Thermal correlation of the spin-½ transverse-field Ising model on the two-leg ladder at T = 3

The infinite two-leg ladder has sites A and B in each cell (x). With a bare letter meaning cell 0, the bonds of type 1 are the translates of A–A(1) and B–B(1); those of type 2 are the translates of A–B. Each site has Pauli matrices X, Y, Z, and H is the sum of −XᵢXⱼ over bonds of type 1, (1/2) XᵢXⱼ over bonds of type 2 and −2 Zᵢ over sites. Bound ⟨X₁X₂⟩, where spin 1 is on A and spin 2 is on A(1), in any equilibrium state at temperature T = 3 that has all of H's symmetries.

Bounds are rounded outwards (lower ones down, upper ones up), unless marked "about". Gaps come from the printed numbers.

In equilibrium no local operator a can lower the free energy, which gives the energy–entropy balance ⟨a†[H,a]⟩/T ≥ ⟨a†a⟩ ln(⟨a†a⟩/⟨aa†⟩). The right side is convex, and so at least its tangent (1 + t)⟨a†a⟩ − c⟨aa†⟩ whenever c ≥ eᵗ.

Number the nearby sites 3 = A(−1), 4 = B, 5 = A(2), 6 = B(1). Then [H, X₁] = −4iY₁ and [H, Z₁] = 2iY₁X₂ + 2iY₁X₃ − iY₁X₄, and so on. Symmetry, with complex conjugation, reduces the averages needed below to m₁ = ⟨X₁X₂⟩, m₂ = ⟨Y₁Y₂⟩, m₃ = ⟨X₁X₄⟩, m₄ = ⟨Z₁X₂X₃⟩, m₅ = ⟨Z₁X₂X₄⟩, m₆ = ⟨Z₁⟩, m₇ = ⟨Z₁Z₂⟩, m₈ = ⟨X₂X₃⟩, m₉ = ⟨X₂X₄⟩, m₁₀ = ⟨X₁X₂Z₃⟩ and m₁₁ = ⟨X₁Z₂X₄⟩. Each inequality is scaled to whole numbers.

For a lower bound:
a = Z₂ − X₁X₂ − Y₁Y₂ + Z₁ has ⟨a†a⟩ = 4, ⟨aa†⟩ = 4 and ⟨a†[H,a]⟩ = 12m₁ − 4m₂ − 4m₃ + 8m₄ − 4m₅, and with t = 0, c = 1 gives 3m₁ − m₂ − m₃ + 2m₄ − m₅ ≥ 0.
a = Z₂ − X₁X₂ − Y₁Y₂ + Z₁Z₂ has ⟨a†a⟩ = 4 + 2m₁ + 2m₂ + 2m₆ − 2m₇, ⟨aa†⟩ = 4 + 2m₁ + 2m₂ + 2m₆ − 2m₇ and ⟨a†[H,a]⟩ = 12m₁ − 5m₃ + 4m₄ − 2m₅ + 8m₈ − 4m₉ + 4m₁₀ − 2m₁₁, and with t = 0, c = 1 gives 12m₁ − 5m₃ + 4m₄ − 2m₅ + 8m₈ − 4m₉ + 4m₁₀ − 2m₁₁ ≥ 0.
a = Z₂ − iX₁Y₂ + iY₁X₂ − Z₁ has ⟨a†a⟩ = 4 − 4m₁ − 4m₂ − 4m₇, ⟨aa†⟩ = 4 + 4m₁ + 4m₂ − 4m₇ and ⟨a†[H,a]⟩ = −8 + 16m₁ + 8m₂ − 4m₃ + 8m₇ − 8m₈ + 4m₉, and with t = 1/4, c = 9/7 gives −53 + 325m₁ + 269m₂ − 28m₃ + 53m₇ − 56m₈ + 28m₉ ≥ 0.
a = X₁X₂ + iX₁Y₂ + iY₁X₂ − Y₁Y₂ has ⟨a†a⟩ = 4 − 8m₆ + 4m₇, ⟨aa†⟩ = 4 + 8m₆ + 4m₇ and ⟨a†[H,a]⟩ = −32 + 12m₁ − 4m₂ − 4m₃ + 64m₆ − 32m₇ − 8m₁₀ + 4m₁₁, and with t = −2, c = 1/7 gives −32 + 21m₁ − 7m₂ − 7m₃ + 76m₆ − 32m₇ − 14m₁₀ + 7m₁₁ ≥ 0.
Stationarity, ⟨[H, X₁Y₂]⟩ = 0, gives 4m₁ − 4m₂ − 2m₄ + m₅ − 2m₆ = 0.
Added with weights 79, 14, 2, 3, 107, these make −202 + 1546m₁ + 10m₂ − 226m₃ + 14m₆ + 10m₇ + 14m₁₀ − 7m₁₁ ≥ 0. As no m exceeds 1 in size, m₁ ≥ −79/1546, about −0.051.

For an upper bound:
a = Z₂ + X₁X₂ + Z₁ has ⟨a†a⟩ = 3 + 2m₇, ⟨aa†⟩ = 3 + 2m₇ and ⟨a†[H,a]⟩ = 4m₂ − 2m₃ − 4m₄ + 2m₅ + 4m₆, and with t = 0, c = 1 gives 2m₂ − m₃ − 2m₄ + m₅ + 2m₆ ≥ 0.
a = Z₂ + iX₁Y₂ − iY₁X₂ − Z₁ has ⟨a†a⟩ = 4 + 4m₁ + 4m₂ − 4m₇, ⟨aa†⟩ = 4 − 4m₁ − 4m₂ − 4m₇ and ⟨a†[H,a]⟩ = 8 + 16m₁ + 8m₂ − 4m₃ − 8m₇ + 8m₈ − 4m₉, and with t = 3/2, c = 9/2 gives 8 − 17m₁ − 19m₂ − m₃ − 8m₇ + 2m₈ − m₉ ≥ 0.
a = X₂ − iY₂ − Z₁X₂ + iZ₁Y₂ has ⟨a†a⟩ = 4 − 4m₇, ⟨aa†⟩ = 4 − 8m₆ + 4m₇ and ⟨a†[H,a]⟩ = 16 + 12m₁ + 4m₂ − 4m₃ − 16m₇, and with t = 2, c = 15/2 gives 35 + 6m₁ + 2m₂ − 2m₃ − 90m₆ + 55m₇ ≥ 0.
Stationarity, ⟨[H, X₁Y₂]⟩ = 0, gives −4m₁ + 4m₂ + 2m₄ − m₅ + 2m₆ = 0.
Added with weights 22, 7, 1, 22, these make 91 − 201m₁ + m₂ − 31m₃ − 2m₆ − m₇ + 14m₈ − 7m₉ ≥ 0. As no m exceeds 1 in size, m₁ ≤ 49/67, about 0.731.

Imposing this for every a on k connected sites, at 12 equally spaced t up to ±2.2, with stationarity and positive density matrices on k + 1 sites, is a semidefinite program. Gaps are relative to a 14-site cluster's uncertified 0.26.
k | shapes of k sites | unknown averages | m₁ ≥ | m₁ ≤ | gap | time
1 | 1 | 7 | −0.206 | 0.959 | 448% | 0.2 s
2 | 2 | 25 | 0.108 | 0.478 | 142% | 0.3 s
3 | 2 | 135 | 0.186 | 0.382 | 75% | 3 s

At k = 3, the range is [−0.765, 0.765] without the balance inequalities, [0.182, 0.576] with only the negative t, [0.146, 0.393] with only the positive t, and [0.169, 0.399] with four t up to ±1.8. Leaving out stationarity gives [0.145, 0.433]. At other temperatures, with the t spaced to suit, it is [0.074, 0.091] at T = 12, [0.129, 0.193] at T = 6, [0.204, 0.515] at T = 3/2 and [0.202, 0.500] at T = 3/4.